Sums of squares for a spin-½ chain with XX, XZ and X terms

Each site n ∈ ℤ has a spin ½, with Pauli matrices Xₙ, Yₙ, Zₙ, and

H = Σₙ [−XₙXₙ₊₁ − 2 XₙZₙ₊₁ + 0.5 Xₙ].

Bound the ground-state energy per site, e, by writing H as a constant plus squares.

Bounds are rounded outwards (lower ones down, upper ones up), but values after ≈ are rounded to the nearest. Gaps come from the printed numbers.

Term by term, e ≥ −3.5. Anticommuting terms do better, with a term shared among its translates where that helps: (−X₁Z₂ − X₂X₃ − X₂Z₃)² = 3, which leaves 0.5X₁, so e ≥ −0.5 − √3 ≥ −2.233.

A square A†A has a nonnegative mean, and a Pauli string's lies in [−1, 1]. Write ≃ for equality once summed over translates.
A = 8 + 3X₂ + Z₂ − 3X₁Z₂ − 3X₂X₃ − 3X₂Z₃ has A†A = 101 − 6X₁ + 48X₂ + 16Z₂ − 18X₃ − 18Z₃ − 48X₁Z₂ − 48X₂X₃ − 48X₂Z₃ ≃ 101 + 24X₁ − 2Z₁ − 48X₁X₂ − 96X₁Z₂.
The summand of H is then ≃ (1/48) A†A − 101/48 + (1/24) Z₁, so e ≥ −101/48 − 1/24 = −103/48 ≈ −2.1458.

A better choice:
B = 11 + 5X₂ + 2Z₂ − Z₃ − 4X₁Z₂ − 4X₂X₃ − 5X₂Z₃ has B†B = 208 − 16X₁ + 120X₂ + 44Z₂ − 40X₃ − 72Z₃ − 88X₁Z₂ − 88X₂X₃ − 120X₂Z₃ − 4Z₂Z₃ + 8X₁Z₂Z₃ ≃ 208 + 64X₁ − 28Z₁ − 88X₁X₂ − 208X₁Z₂ − 4Z₁Z₂ + 8X₁Z₂Z₃.
C = 4 − 2X₁ + X₂ + Z₂ + 3iY₃ + 2Z₃ − 2X₁X₂ − 2X₁Z₂ − 2X₂Z₃ has C†C = 47 − 24X₁ + 8X₂ + 16Z₂ + 12X₃ + 12Z₃ − 20X₁X₂ − 20X₁Z₂ − 12X₂X₃ − 12X₂Z₃ + 4Z₂Z₃ − 8X₁Z₂Z₃ ≃ 47 − 4X₁ + 28Z₁ − 32X₁X₂ − 32X₁Z₂ + 4Z₁Z₂ − 8X₁Z₂Z₃.
The summand of H is then ≃ (1/120) B†B + (1/120) C†C − 17/8, so e ≥ −17/8 ≈ −2.1250.

A better choice:
D = 7 + 2Z₂ − 2X₁Z₂ − 5X₂X₃ − 4X₂Z₃ − X₂Z₃Z₄ has D†D = 99 − 8X₁ + 28Z₂ + 8Z₄ − 28X₁Z₂ − 70X₂X₃ − 56X₂Z₃ − 14X₂Z₃Z₄ ≃ 99 − 8X₁ + 36Z₁ − 70X₁X₂ − 84X₁Z₂ − 14X₁Z₂Z₃.
E = 8 + 7X₂ − 8Z₃ − 3X₁Z₂ − 7X₂Z₃ + 3X₁Z₂Z₃ has E†E = 244 + 224X₂ − 244Z₃ − 96X₁Z₂ − 224X₂Z₃ + 96X₁Z₂Z₃ ≃ 244 + 224X₁ − 244Z₁ − 320X₁Z₂ + 96X₁Z₂Z₃.
F = 10 + 8X₃ − 6X₂Z₃ − X₃Z₄ + X₁Z₂Z₃ − X₂Z₃Z₄ has F†F = 203 + 160X₃ − 4Z₄ − 120X₂Z₃ − 20X₃Z₄ + 20X₁Z₂Z₃ − 20X₂Z₃Z₄ ≃ 203 + 160X₁ − 4Z₁ − 140X₁Z₂.
The summand of H is then ≃ 0.0143 D†D + 0.00209 E†E + 0.00091 F†F − 2.11039 + 0.00064 X₁ − 0.0012 Z₁ + 0.001 X₁X₂ − 0.0026 X₁Z₂ − 0.00044 X₁Z₂Z₃, so e ≥ −2.11627, after subtracting the sizes of the leftover strings.

Matrix-product states of bond dimension χ give e ≤ −2.09624 (χ = 2) and −2.096376 (χ = 4 to 32). From its unrounded means, the best has ⟨D†D⟩ = 0.60, ⟨E†E⟩ = 2.3 and ⟨F†F⟩ = 1.1. With their weights these contribute 0.0086 + 0.0048 + 0.0010 = 0.0144 to its excess of about 0.0199 over −2.11627, and the leftover strings the rest. The best product state found has −2.050413, which puts the correlation energy at about 0.045963. Gaps to −2.096376 below are fractions of that.

A semidefinite program finds the best squares built from all strings, of limited length, in a window of sites, with leftover terms of H bounded by their size:

most factors | most sites spanned | window | strings | e ≥ | gap | time
1 | 1 | 4 | 13 | −2.336 | 521% | 0.01 s
1 | 1 | 12 | 37 | −2.330 | 508% | 0.02 s
2 | 2 | 4 | 40 | −2.09861 | 4.9% | 0.02 s
2 | 2 | 10 | 112 | −2.09674 | 0.79% | 0.3 s
2 | 3 | 6 | 100 | −2.09652 | 0.31% | 0.2 s
3 | 3 | 4 | 112 | −2.09861 | 4.9% | 0.2 s
3 | 3 | 6 | 208 | −2.096426 | 0.11% | 3 s
2 | 3 | 10 | 184 | −2.096460 | 0.18% | 3 s

So −2.096426 ≤ e ≤ −2.096376. The lower bound comes from the row (3, 3, 6), by a separate certificate that is not printed. The row (2, 3, 6) falls from −2.09652 to −2.09669 when the squares may not use Xₙ anywhere, −2.09667 without Zₙ, −2.09662 without Yₙ, −2.09656 without XₙZₙ₊₁, −2.09656 without XₙYₙ₊₁, −2.09655 without XₙXₙ₊₁, −2.09654 without the identity and −2.09654 without YₙZₙ₊₁. Other strings, which it uses no more than these, were not tested.

uncertified mean | best row's optimum | trial state
XₙXₙ₊₁ | 0.712 | 0.712
XₙZₙ₊₁ | 0.479 | 0.479
Xₙ | −0.855 | −0.855
Zₙ | −0.473 | −0.473
XₙZₙ₊₁Zₙ₊₂ | −0.131 | −0.131